Quantum bond vibrations in a C₁₈H₁₄⁻ skeleton with two five-membered rings and one six-membered ring

In a Su–Schrieffer–Heeger model without Coulomb terms, 19 π electrons in all, each of spin ½, move on 18 carbon atoms, bonded along 1–2–3–4–5–6–7–8–9–10–11–12–13–14–15, 3–8, 4–18–17–16–5, 7–11. The one-electron matrix h has −t on each of the 20 bonds, and each t is the coordinate of its own untruncated oscillator, with the potential (t − 1)²/κ and the quantum ω. In units of an unstrained bond's hopping, κ = 0.8 and ω = 0.1. Enclose the ground energy E, counted from the free oscillators' zero-point energy.

Bounds are rounded outwards (lower ones down, upper ones up), and both terms of a bond's energy are rounded so as to lower it. The tables' gaps come from the printed numbers.

At t = 1, det(x + h) = x(x − 1)(x² + x − 1)(x² − 3)(x¹² − 15x¹⁰ − x⁹ + 81x⁸ + 9x⁷ − 195x⁶ − 25x⁵ + 212x⁴ + 25x³ − 92x² − 8x + 12). The occupied Hückel levels are −2.522, −2.097, −1.732, −1.554, −1.191, −1.000, −0.765, −0.618, −0.404, 0, the last singly, which give −23.766. A Lewis structure that doubles 1–2, 3–8, 4–18, 5–6, 7–11, 9–10, 12–13, 14–15, at t = 1.8, gives E ≤ −8·2.8 = −22.4.

At any geometry the electrons' energy is at least −tr|X| + μ, with X = h − μ, and tr|X| ≤ tr(A + XA⁻¹X)/2 for every matrix A > 0. That is quadratic in the t's, so H lies above a set of softened harmonic oscillators. For μ = 0 and a diagonal A, each atom adds −A/2. A bond gains −ct², with c the mean of 1/A on its two atoms, and its ground energy is −c/(1 − κc) + (ω/2)(√(1 − κc) − 1).
A = 2.3, as in McClelland's bound, gives E ≥ −18·1.15 − 20(0.6667 + 0.0097) = −34.228. Better, take A = 1.7 on the two atoms with one bond, 2.2 on the ten atoms with two bonds and 2.6 on the six atoms with three bonds:
two bonds of type 1–2: c = 195/374, 1 − κc = 109/187, energy −0.8945 − 0.0119
five bonds of type 2–2: c = 5/11, 1 − κc = 7/11, energy −0.7143 − 0.0102
eight bonds of type 2–3: c = 60/143, 1 − κc = 95/143, energy −0.6316 − 0.0093
five bonds of type 3–3: c = 5/13, 1 − κc = 9/13, energy −0.5556 − 0.0084
So E ≥ −(2·1.7 + 10·2.2 + 6·2.6)/2 − 2·0.9064 − 5·0.7245 − 8·0.6409 − 5·0.564 = −33.8825.

From above, relaxing the bonds to t = 1 + κp, with p the bond order, moves the levels to −3.62, −3.05, −2.58, −2.34, −1.82, −1.58, −1.25, −0.90, −0.68, 3e-4, at an elastic cost of 5.960. From the unrounded levels, that determinant gives E ≤ −29.678, and mixing in states with one phonon and one electron–hole pair gives E ≤ −29.754 (40 ms). The tables give upper minus lower bound relative to the upper bound's gain over Hückel, here 5.988. The choice A = |X|, with μ at the Fermi level, makes the inequality exact at one geometry, but here μ lies on the half-filled level, so |X| is singular. The first two rows are worked above, and the last bound is a separate certificate with a full matrix A.
A | E ≥ | gap
a number | −34.228 | 75%
by number of bonds | −33.8825 | 69%
optimized (50 ms) | −30.202 | 7.5%

The optimized A leaves frequencies of 0.39 to 0.83 times ω. Against the determinant it loses 0.524, 30% of that in the potential's minimum and 70% in zero-point energy, while the phonon admixture gains 0.076. Uncertified:
bonds | relaxed t | mean t in the lower bound
1–2 | 1.73 | 1.72
2–3 | 1.31 | 1.31
3–4 | 1.42 | 1.42
3–8, 4–18, 10–11 | 1.46 | 1.45
4–5 | 1.38 | 1.37
5–6 | 1.47 | 1.46
5–16 | 1.43 | 1.43
6–7 | 1.51 | 1.50
7–8, 11–12 | 1.38 | 1.38
7–11 | 1.37 | 1.36
8–9 | 1.41 | 1.41
9–10 | 1.57 | 1.57
12–13 | 1.64 | 1.63
13–14 | 1.33 | 1.33
14–15 | 1.72 | 1.72
16–17 | 1.54 | 1.53
17–18 | 1.51 | 1.51

one change | range of relaxed t | E ≥, optimized A | E ≤ | gap
ω = 0.03 | as above | −29.925 | −29.702 | 3.8%
ω = 0.3 | as above | −30.858 | −29.881 | 16%
ω = 0.5 | as above | −31.442 | −29.987 | 23%
ω = 1 | as above | −32.765 | −30.195 | 40%
κ = 0.1 | 1.05 to 1.09 | −24.615 | −24.512 | 14%
κ = 0.2 | 1.09 to 1.18 | −25.423 | −25.260 | 11%
κ = 0.3 | 1.13 to 1.27 | −26.224 | −26.007 | 9.7%
κ = 1.2 | 1.43 to 2.11 | −33.390 | −32.766 | 6.9%
κ = 1.5 | 1.50 to 2.41 | −35.802 | −35.034 | 6.8%